Is there a gap in a qutrit chain with the moves 01 ↔ 21, 11 ↔ 12 and 20 ↔ 22?

Each site of an infinite chain has the states |0⟩, |1⟩, |2⟩, and H = Σhᵢ, where hᵢ acts on 2 consecutive sites as 2P₁ + P₂ + 2P₃ + P₄, with orthogonal projectors on
P₁: 2|01⟩ − |21⟩
P₂: 2|11⟩ − |12⟩
P₃: |20⟩ − 3|22⟩
P₄: |02⟩
Bound Δ, the infimum of the positive spectrum over all finite defects and domain walls between zero-energy states.

All bounds are rounded outwards (lower ones down, upper ones up). The percentage width comes from the printed bounds, as does the percentage after “at least”, which is rounded down.

Up to period 3, the repeating pattern on which no term acts is 0.

Upper bounds. H maps a finite defect in such patterns only to other shapes and positions of it, and any positive level among these is at least Δ. A search of hundreds of defects for low levels gave these examples:
- …000 201 000… and …000 221 000… form a closed class, which stays in place. On it 5H = [[14,−7], [−7,16]]. Here the lowest level is 3 − √2 ≤ 1.586.
- …000 1001 000…, …000 1021 000…, …000 21001 000… and …000 21021 000… form a closed class, which stays in place. On it 5H = [[16,−4,−4,0], [−4,15,0,−4], [−4,0,15,−4], [0,−4,−4,14]]. Here the lowest level is (15 − √65)/5 ≤ 1.388.
- …000 1 000… and …000 21 000… form a closed class, which stays in place. On it 5H = [[8,−4], [−4,7]]. Here the lowest level is (15 − √65)/10 ≤ 0.6938.

On 3 sites, h₁+h₂ splits the strings on which it acts into connected classes:
001 021: [[8,−4], [−4,7]]/5, characteristic polynomial 5x² − 15x + 8, eigenvalues (15 − √65)/10, (15 + √65)/10
002 (and 1 more with this spectrum): 1
010 210: [[8,−4], [−4,2]]/5, eigenvalues 0, 2
011 012 211 212: [[12,−2,−4,0], [−2,9,0,−4], [−4,0,6,−2], [0,−4,−2,3]]/5, eigenvalues 0, 1, 2, 3
020 022: [[6,−3], [−3,14]]/5, eigenvalues 1, 3
101 110 111 112 120 121 122: [[8,0,0,0,0,−4,0], [0,4,0,0,−2,0,0], [0,0,8,−2,0,−2,0], [0,0,−2,5,0,0,−2], [0,−2,0,0,2,0,−3], [−4,0,−2,0,0,3,0], [0,0,0,−2,−3,0,10]]/5, eigenvalues 0, 0.0669, 0.733, 0.998, 1.72, …
200 202 220 222: [[1,0,−3,0], [0,6,0,−3], [−3,0,10,−3], [0,−3,−3,18]]/5, characteristic polynomial 125x⁴ − 875x³ + 1775x² − 1050x + 9, eigenvalues 0.00870, 1.04, 2.02, 3.93
201 221: [[9,−7], [−7,11]]/5, characteristic polynomial x² − 4x + 2, eigenvalues 2 − √2, 2 + √2

Lower bounds. Let εₘ be the least nonzero level of m consecutive terms with open ends. Terms more than 1 apart commute, so their products are ≥ 0, and ‖h‖ ≤ 2. Squaring the block and adding its translates, as Knabe did, then gives Δ ≥ (mεₘ − 2)/(m − 1), which no length below makes positive. More flexibly, a semidefinite program makes Σᵢⱼhᵢhⱼ/(m − |i − j|) − γΣhᵢ/m + Y⊗1 − 1⊗Y ≥ 0 on the block, where Y acts on the excited states of m − 1 terms, within each class of strings that they connect. Over all translates Y cancels and only distant products are missing, so H² ≥ γH and Δ ≥ γ.
m | largest matrix | εₘ ≥ | in the class of | unknowns in Y | γ | seconds
2 | 7 | 0.00869 | 200 | 4 | fails (≈ −1.9) | 0.03
3 | 21 | 0.00703 | 1010 | 49 | fails (≈ −0.030) | 0.07
4 | 63 | 0.00703 | 01010 | 425 | 0.116 | 0.4
5 | 189 | 0.00749 | 010100 | 3508 | 0.302 | 13

What mattered at m = 4. Each version of that inequality is limited by a worst block state (uncertified), whose products at distance 0, 1, … add up to about the best γ, in units of its energy. With Y = 0 it has 44, 54, 2, <1% of its energy on successive terms, whereas Y forces equal shares.
version | % of its energy in the leading parts of h | products by distance | γ
Y = 0 | P₃: 95, P₄: 5 | 1.949, −2.663, 0.127, 0.003 | none
no products beyond distance 1 | P₃: 70, P₂: 23, P₄: 6, P₁: 1 | 1.713, −1.849 | none
full | P₃: 71, P₂: 21, P₄: 7, P₁: 1 | 1.720, −1.793, 0.149, 0.041 | 0.116

So 0.302 ≤ Δ ≤ 0.6938, a width of 56% of the upper bound. The level ε₅ ≤ 0.00750, with ≈0, 2, 45, 50, 3% of its energy on successive terms, lies at least 97% below Δ: the ends put it inside the bulk gap.